Building a superpotential for a Coulomb potential with an exponential well in four dimensions, one function at a time

In the continuum in four dimensions, H = −½∇² + V(r) in atomic units, with V(r) = −1/r − 2e^(−r). Bound the lowest level E with ℓ = 0 and with ℓ = 2 by factorizing H. Errors are relative to the binding energy.

Bounds are rounded outwards (lower ones down, upper ones up). Errors come from the printed numbers, unless stated otherwise.

For ℓ = 0 and any φ(r), let A = d/dr − 3/(2r) + φ. On reduced radial functions H = ½A†A + L, where L = V + ½(φ′ + 3φ/r − φ²), so E ≥ inf L (Barta), as A†A ≥ 0. If the solution of Au = 0 has a finite norm and energy, it gives the upper bound ⟨L⟩. Maximizing inf L is a convex problem. Of 27 candidate terms, each step adds the one that does best and can be rounded and proved in interval arithmetic, with near ties going to the shorter formula. A few of the others, picked by rank, are compared with it, using unrounded and uncertified optima. The tables give each step's bounds, L at a few radii, and the time to round and prove the lower bound. Errors are measured from the middle of the node count's interval.

1. Alone, a constant leaves an error of 16%. Using 1/(5 + r) instead would make it 2.0 times as large, and using e^(−0.2r) instead would make it 2.2 times as large. With φ = 1.15, L = 0.725/r − 0.66125 − 2e^(−r) ≥ −0.673, tightest at r ≈ 0.98. Here u = r^(3/2) exp(−1.15r).
2. Adding r e^(−0.5r) removes 89% of the error. That gain would be 97% as large with r/(4 + r²), 22% with r/√(0.25 + r²) and under 1% with 1/r. With φ = 0.71 + 0.66r e^(−0.5r), L = 0.065/r − 0.25205 + 1.32e^(−0.5r) − 0.6336r e^(−0.5r) − 2e^(−r) − 0.2178r²e^(−r) ≥ −0.5904, tightest at r ≈ 1.7. Here u = r^(3/2) exp(−0.71r + 2.64e^(−0.5r) + 1.32r e^(−0.5r)).
3. Adding r/√(1 + r²) removes 66% of the error. That gain would be 98% as large with 1/(1 + r), 63% with r e^(−0.2r) and under 1% with 1/r. With φ = 0.698 + 0.25r e^(−0.5r) + 0.377r/√(1 + r²), L = 0.047/r − 0.243602 + 0.754/√(1 + r²) − 0.263146r/√(1 + r²) + 0.5e^(−0.5r) − 0.237r e^(−0.5r) − 0.0710645r²/(1 + r²) − 0.09425r²e^(−0.5r)/√(1 + r²) − 0.1885r²/(1 + r²)^(3/2) − 2e^(−r) − 0.03125r²e^(−r) ≥ −0.5839, tightest at r ≈ 1.6.
4. Adding r e^(−0.2r) removes 79% of the error. That gain would be 99.7% as large with e^(−0.5r). With φ = 0.712 + 0.26r e^(−0.5r) + 0.3133r/√(1 + r²) + 0.0287r e^(−0.2r), φ′ = 0.13(2 − r)e^(−0.5r) + 0.3133/(1 + r²)^(3/2) + 0.00574(5 − r)e^(−0.2r) and L ≥ −0.58128, tightest at r ≈ 0.50, 1.4 and 2.7.
5. Adding r e^(−r) removes 73% of the error. That gain would be 49% as large with r e^(−4r²). With φ = 0.667 + 0.22r e^(−0.5r) − 0.052r/√(1 + r²) + 0.24606r e^(−0.2r) + 0.4032r e^(−r), φ′ = 0.11(2 − r)e^(−0.5r) − 0.052/(1 + r²)^(3/2) + 0.049212(5 − r)e^(−0.2r) + 0.4032(1 − r)e^(−r) and L ≥ −0.58076, tightest at r ≈ 0.54, 1.3 and 2.8.

A validated node count gives −0.58056862 < E < −0.58056861.
step | lower | error | upper | error | L(0.3) | L(0.88) | L(1.5) | L(2.5) | L(5) | time
1 | −0.673 | 16% | −0.5773 | 0.56% | 0.274 | −0.667 | −0.624 | −0.535 | −0.530 | 5 ms
2 | −0.5904 | 1.7% | −0.5794 | 0.20% | −0.5590 | −0.5867 | −0.5897 | −0.5776 | −0.4409 | 20 ms
3 | −0.5839 | 0.57% | −0.580555 | 0.0023% | −0.5827 | −0.5780 | −0.5838 | −0.5801 | −0.5611 | 70 ms
4 | −0.58128 | 0.12% | −0.5805652 | 0.00059% | −0.5680 | −0.58048 | −0.58122 | −0.58122 | −0.5694 | 70 ms
5 | −0.58076 | 0.033% | −0.5805646 | 0.00069% | −0.58062 | −0.58071 | −0.58074 | −0.58070 | −0.5683 | 0.1 s

Refitting without one term multiplies the final unrounded error by ∞ (a constant), 67 (r e^(−0.5r)), 1.4 (r/√(1 + r²)), 4.2 (r e^(−0.2r)) and 3.8 (r e^(−r)). At step 4 the dual optimum (uncertified), the lowest-energy distribution that these terms can't rule out, puts probabilities 0.115, 0.588 and 0.297 at r ≈ 0.503, 1.33 and 2.79. Its ⟨r⟩ ≈ 1.67 and ⟨V⟩ ≈ −1.26 compare with the true 1.68 and −1.26.

For ℓ = 2, L = V + ½(φ′ + 7φ/r − φ²).

1. Alone, 1/√r leaves an error of 14%. Using 1/(10 + r) instead would make it about the same, and using e^(−0.05r) instead would make it 1.2 times as large. With φ = 1/√r, L = 3.25/r^(3/2) − 1.5/r − 2e^(−r) ≥ −0.0474, tightest at r ≈ 10. Here u = r^(7/2) exp(−2√r).
2. Adding 1/(5 + r) removes 96% of the error. That gain would be 97% as large with e^(−0.1r). With φ = 3.14/√r − 10.35/(5 + r), L = 10.205/r^(3/2) − 5.9298/r − 36.225/(r(5 + r)) + 32.499/(√r (5 + r)) − 48.38625/(5 + r)² − 2e^(−r) ≥ −0.04182, tightest at r ≈ 14. Here u = r^(7/2) (5 + r)^(10.35) exp(−6.28√r).
3. Adding r/√(2500 + r²) removes 40% of the error. That gain would be 93% as large with r/(2500 + r²). With φ = 2.8/√r − 8.91/(5 + r) + 0.059r/√(2500 + r²), L = 9.1/r^(3/2) − 4.92/r − 31.185/(r(5 + r)) + 24.948/(√r (5 + r)) + 0.236/√(2500 + r²) − 0.1652√r/√(2500 + r²) − 35.23905/(5 + r)² + 0.52569r/((5 + r)√(2500 + r²)) − 2e^(−r) − 0.0017405r²/(2500 + r²) − 0.0295r²/(2500 + r²)^(3/2) ≥ −0.04173, tightest at r ≈ 10 and 18.

A validated node count gives −0.0415963 < E < −0.0415962.
step | lower | error | upper | error | L(4) | L(8.5) | L(13) | L(19) | L(30) | time
1 | −0.0474 | 14% | −0.0394 | 5.3% | −0.0054 | −0.0457 | −0.0461 | −0.0397 | −0.0302 | 8 ms
2 | −0.04182 | 0.54% | −0.041556 | 0.097% | −0.04157 | −0.04170 | −0.04182 | −0.04166 | −0.04003 | 40 ms
3 | −0.04173 | 0.32% | −0.041570 | 0.063% | −0.04167 | −0.04167 | −0.04170 | −0.04172 | −0.04128 | 80 ms

At step 3 the dual optimum (uncertified), the lowest-energy distribution that these terms can't rule out, puts probabilities 0.0437, 0.5841 and 0.3722 at r ≈ 4.117, 10.34 and 19.29. Its ⟨r⟩ ≈ 13.4 and ⟨V⟩ ≈ −0.0879 compare with the true 13.5 and −0.0868.

These factorizations alone put the excitation energy between 0.53883 and 0.53919.